Two qubits with ZZ coupling, and one mode with transverse coupling

With Pauli matrices X, Y, Z and an untruncated oscillator a, in units of a's quantum,
H = 0.5(Z₁ + Z₂) − 0.5Z₁Z₂ + a†a + 0.4(X₁ − X₂)(a + a†).
Bound the ground energy E from below, by sums of squares and by constraints on the ground state's moments.

Bounds are rounded outwards (lower ones down, upper ones up). Gaps and percentages come from the printed numbers, unless stated otherwise.

H is real and commutes with Z₁Z₂(−1)^(a†a) and the relabelling (2 → 1, 1 → 2, a → −a). A Ritz state with up to 8 quanta gives E ≤ −1.63087250, which is S ≈ 0.131 below the uncoupled level at −1.500. Dropping the square A†A with A = 0.4(X₁ − X₂) + a leaves −0.32 + 0.5(Z₁ + Z₂) + 0.32X₁X₂ − 0.5Z₁Z₂, so E ≥ −1.8700, a gap of 1.8 S.

Any other squares A†A may be dropped too, if what remains acts on the qubits alone. Letting A combine a, a† and qubit operators of the same symmetry gives −1.6339, closing 99% of that gap. Further terms in A, the best pair first, with the runners-up in brackets:
X₁X₂a and X₁X₂a†: −1.63136, 99.8% closed (in their place, the pair with Z₁Z₂a would reach about −1.63164 and that with Y₁Y₂a −1.63201).

Pruned and rounded, such a certificate is H = R + Σ Qᵢⱼvᵢ†vⱼ, with Q positive semidefinite and given by its lower triangle:
v = (X₁ − X₂, i(Y₁ − Y₂), a, a†),
Q = [0.26; −0.24, 0.25; 0.28, −0.14, 0.91; 0.12, −0.14, 0, 0.09].
Expanding reproduces H's terms with oscillators, here up to adjoints and relabelling:
X₁a: 0.28 + 0.12 = 0.4
a†a: 0.91 + 0.09 = 1
iY₁a: 0.14 − 0.14 = 0
What remains is R = −1.11 + 0.02(Z₁ + Z₂) + 0.52X₁X₂ + 0.5(Y₁Y₂ − Z₁Z₂), whose lowest eigenvalue gives E ≥ −1.655. This short version closes 90% of the first gap.

Allowing every A that is linear in the oscillator is the same as minimizing ⟨H⟩ over moments of degree 2 with all ⟨A†A⟩ ≥ 0, and gives −1.630898. An eigenstate also has ⟨[H, O]⟩ = 0, which that optimum violates. For example, with shares from unrounded bounds:
[H, X₁X₂a²] = 0.8(X₁a − X₂a) − 2X₁X₂a² + i(X₁Y₂a² + Y₁X₂a²) has the mean 9.5e-4. Imposed alone, it closes under 1% of what is left.
A ground state has ⟨O†[H, O]⟩ ≥ 0 as well, since O cannot lower its energy. One case limits the fourth moment:
O = a²: ⟨0.8(X₁a†²a − X₂a†²a) + 2a†²a²⟩ ≤ 0.

In the table O runs over the products whose commutator fits the degree, and ⟨Oᵢ†[H, Oⱼ]⟩ is a positive matrix.
constraints | moments | lower bound | gap/S | time
degree 2: squares | 19 | −1.630898 | 1.9e-4 | 10 ms
and [H, O] | 19 | −1.630889 | 1.3e-4 | 10 ms
and O†[H, O] | 19 | −1.630889 | 1.3e-4 | 30 ms
degree 4: squares alone | 44 | −1.630898 | 1.9e-4 | 20 ms
and O†[H, O] for O = a² | 44 | −1.6308755 | 2.3e-5 | 20 ms
and [H, O] | 44 | −1.6308740 | 1.1e-5 | 20 ms
and O†[H, O] | 44 | −1.63087252* | 1.5e-7 | 40 ms
*Proved, but the solver was too inaccurate to tell whether these constraints give more.
Squares of degree 4 alone gain nothing, as their quartic terms cannot cancel. The solver's residuals are bounded with the ground state's ‖aᵏψ‖ ≤ 0.8ᵏ, which follows from taking those powers for O. Maximizing ⟨H⟩ under the last row's constraints gives E ≤ −1.6308725 with no trial state.

With ⟨H⟩ held below the Ritz bound, the sixth row encloses these moments of the equal mixture of ground states:
moment | first row's optimum (uncertified) | proved
⟨Z₁⟩ | −0.937 | [−0.9368, −0.9367]
⟨Z₁Z₂⟩ | 0.898 | [0.8980, 0.8981]
⟨X₁a⟩ | −0.202 | [−0.2022, −0.2021]
⟨a²⟩ | 0.162 | [0.1617, 0.1618]
⟨a†a⟩ | 0.078 | [0.0783, 0.0784]